Weighted clusters for the spin-1/2 ring-exchange model on the PtS net, K = 0.1

Spins 1/2 sit on the infinite PtS net (square-planar and tetrahedral sites). Its 3D cell has four sites (A1, A2, B1, B2), and B1(0,1,0) is B1 shifted by (0,1,0) cells. Each cell's eight bonds are equivalent, with J = 1: A1–B1, A1–B1(0,1,0), A1–B2, A1–B2(0,1,0), A2–B1, A2–B1(1,0,0), A2–B2(0,0,−1), A2–B2(1,0,−1).
H = Σ J Sᵢ·Sⱼ + K Σ R counts each bond once, with K = 0.1 and ħ = 1. Each cell has a term R on the rings A1–B1(0,1,0)–A1(0,1,0)–B2(0,1,0) and A2–B1(1,0,0)–A2(1,0,0)–B2(1,0,−1). It is the cyclic permutation of the four spins plus its inverse. Bound the ground-state energy per site, e.

Bounds are rounded outwards (lower ones down, upper ones up). Unless stated otherwise, gaps and percentages come from the printed numbers.

Let c be the mean of ⟨S·S⟩ over the bonds and r that of ⟨R⟩ over the rings. Then e = 2c + 0.05 r. One bond has S·S = −3/4, 1/4 at total spin 0, 1, with levels −0.75, 0.25. R lies between −2 and 2. Term by term, e ≥ −2 × 0.75 − (1/2) × 0.2 = −1.6000.

Any state bounds e from above. These repeat a unit along the given cell vectors, perhaps with commuting or disjoint gates on top, so that interval arithmetic can evaluate them on the infinite lattice.
optimized unit | repeated by | e ≤
four unentangled spins | (1,0,0) (0,1,0) (0,0,1) | −0.5 + 10⁻⁶
one 16-site cluster | (1,0,1) (1,0,−1) (0,2,0) | −0.5941
one 16-site cluster joined by three 4-site and one 3-site gate | (2,0,0) (1,−2,0) (0,0,1) | −0.6409

For Anderson's cluster bound, spread one cell's total couplings, 8 for c and 0.2 for r, over the matching terms in a cluster, to make an operator W. Averaged over its symmetry copies, ⟨W⟩ = 4e in the ground state, so e ≥ λ/4 for its lowest eigenvalue λ. The weights can be tuned, and other terms added with weights that cancel over equivalent places, since neither changes that average. These are six of 46 clusters tried with tuned weights, each the best trade-off of bound and simplicity in its size range, except V, picked as a weaker contrast:
I, A1 with its four neighbours and one further site: A1, B1, B1(0,1,0), B2, B2(0,1,0), A1(0,−1,0)
II, a square with four of its eight neighbours: A1, B1, A1(0,−1,0), B2, A2, A2(−1,0,0), A2(0,0,1), A2(−1,0,1)
III, A1 with its four neighbours and six further sites: A1, B1, B1(0,1,0), B2, B2(0,1,0), A1(0,−1,0), A1(0,1,0), A2, A2(−1,0,0), A2(0,0,1), A2(−1,0,1)
IV, A1 with its four neighbours and eight further sites: A1, B1, B1(0,1,0), B2, B2(0,1,0), A1(0,−1,0), A1(0,1,0), A2, A2(−1,0,0), A2(0,0,1), A2(−1,0,1), A2(0,1,0), A2(−1,1,0)
V, B1 with its four neighbours and eight further sites: B1, A1, A2, A1(0,−1,0), A2(−1,0,0), B2, B2(0,0,−1), A1(0,0,−1), A2(0,0,1), A1(0,−1,−1), A2(−1,0,1), B1(0,0,1), B1(0,0,−1)
VI, A1 with its four neighbours and ten further sites: A1, B1, B2, B1(0,1,0), B2(0,1,0), A1(0,1,0), A1(0,−1,0), A2, A2(−1,0,0), A2(0,1,0), A2(0,0,1), A2(−1,1,0), A2(−1,0,1), A2(0,1,1), A2(−1,1,1)

The table has certified lower bounds on e, with the number of free weights in brackets. The gap is from a row's best bound to the best trial state's energy, relative to 0.6534, that state's depth below the infinite-temperature energy 0.0125.
cluster | sites | bonds | equal weights | tuned weights | added pair terms | added four-site terms | gap | seconds
I | 6 | 6 | −0.7788 | −0.7406 (2) | −0.7406 (3) | −0.7406 (6) | 15% | 0.1
II | 8 | 8 | −0.7323 | −0.7185 (1) | −0.7185 (2) | −0.7151 (4) | 11% | 0.6
III | 11 | 12 | −0.7423 | −0.7073 (5) | −0.6938 (10) | −0.6922 (54) | 7.9% | 2
IV | 13 | 14 | −0.7387 | −0.6984 (11) | −0.6792 (34) | not run | 5.9% | 6
V | 13 | 16 | −0.7485 | −0.7118 (4) | −0.7063 (11) | −0.7061 (120) | 10% | 6
VI | 15 | 16 | −0.7247 | −0.6902 (2) | −0.6779 (4) | not run | 5.7% | 5
On VI, tuned weights close 41% of the gap from −0.7247 and added pair terms 15%. The 11 sites of III beat the 13 of V by 0.0139.

Number the sites of VI from 1 to 15. Each row's terms share its weight evenly.
for | terms | equal weight | mean in a ground state of that W | tuned weight
c | 1–2, 1–3, 1–4, 1–5 | 2 | −0.267 | 4.2
c | 2–7, 3–7, 4–6, 5–6 | 2 | −0.323 | 1.7
c | 2–8, 2–9, 3–11, 3–13, 4–10, 4–12, 5–14, 5–15 | 4 | −0.420 | 2.1
r | 1–4–6–5, 7–2–1–3 | 0.2 | −0.193 | 0.2
Equal weights let c be −0.420 on 2–8 but −0.267 on the equivalent 1–2. Tuning gives these two terms the weights 0.26 and 1.1, and both means become −0.348 in a mixture of the tuned W's lowest states. For total Sᶻ = 3/2, 5/2, 7/2, 9/2, 11/2, W's lowest levels are −2.7606, −2.7606, −2.7606, −2.2761, −1.7119, and no other sector goes below the least of them. With these rounded weights, interval Cholesky factorization proves W ≥ −2.7606, so e ≥ −0.6902.

That optimum still tells apart operators that the lattice makes equivalent. Added terms equalize the sets (a) and (b) in turn.
set | added terms | mean just before its turn | weight
(a) | S·S on 1–8, 1–9, 1–10, 1–11, 1–12, 1–13, 1–14, 1–15 | 0.194 | −1.15
(a) | S·S on 6–10, 6–12, 6–14, 6–15, 7–8, 7–9, 7–11, 7–13 | 0.238 | 1.15
(b) | S·S on 1–6, 1–7 | 0.219 | −0.53
(b) | S·S on 8–9, 10–12, 11–13, 14–15 | 0.250 | 0.53
The four earlier weights are now 4.21, 1.56, 2.23, 0.2. With this rounding, W ≥ −2.7123, so e ≥ −0.6781, a gain of 0.0121. With unrounded weights, the two steps bring 71% and 29% of the gain. The table's −0.6779 comes from a separate certificate, with the weights tuned to seven decimals.

The best lower bound is the table's entry for VI with added pair terms, whose certificate isn't printed. So −0.6779 ≤ e ≤ −0.6409, which is 0.1409 to 0.1779 below the unentangled state's −0.5. Diagonalizing 20 sites with periods (2,−1,0) (1,2,0) (0,0,1) gives an uncertified −0.6852, which the lower bound rules out for the infinite lattice.
uncertified mean | optimum of cluster VI | best trial state | difference × coefficient in e
c | −0.3403 | −0.3238 | 0.0330
r | 0.0551 | 0.1333 | 0.0039
The last column adds up to 0.0369, which differs from cluster VI's gap of 0.0370 owing to rounding.

Retuning cluster IV, without added terms, at other values of K gives these bounds, beside its uncertified means:
K | e ≥ | c | r
−0.5 | −0.9152 | −0.32 | 1.11
−0.3 | −0.8145 | −0.34 | 0.90
−0.1 | −0.7383 | −0.35 | 0.61
0.3 | −0.7274 | −0.28 | −1.13
0.5 | −0.8617 | −0.26 | −1.38
0.9 | −1.1450 | −0.25 | −1.44
Used as a trial state at another K, the original ground state has energy e + (0.5 r)(K − 0.1), which can't be below that row's bound. Since e ≤ −0.6409, K = 0.3 gives r ≥ (−0.7274 + 0.6409)/0.1 ≥ −0.865 and K = −0.3 gives r ≤ (−0.8145 + 0.6409)/(−0.2) ≤ 0.868.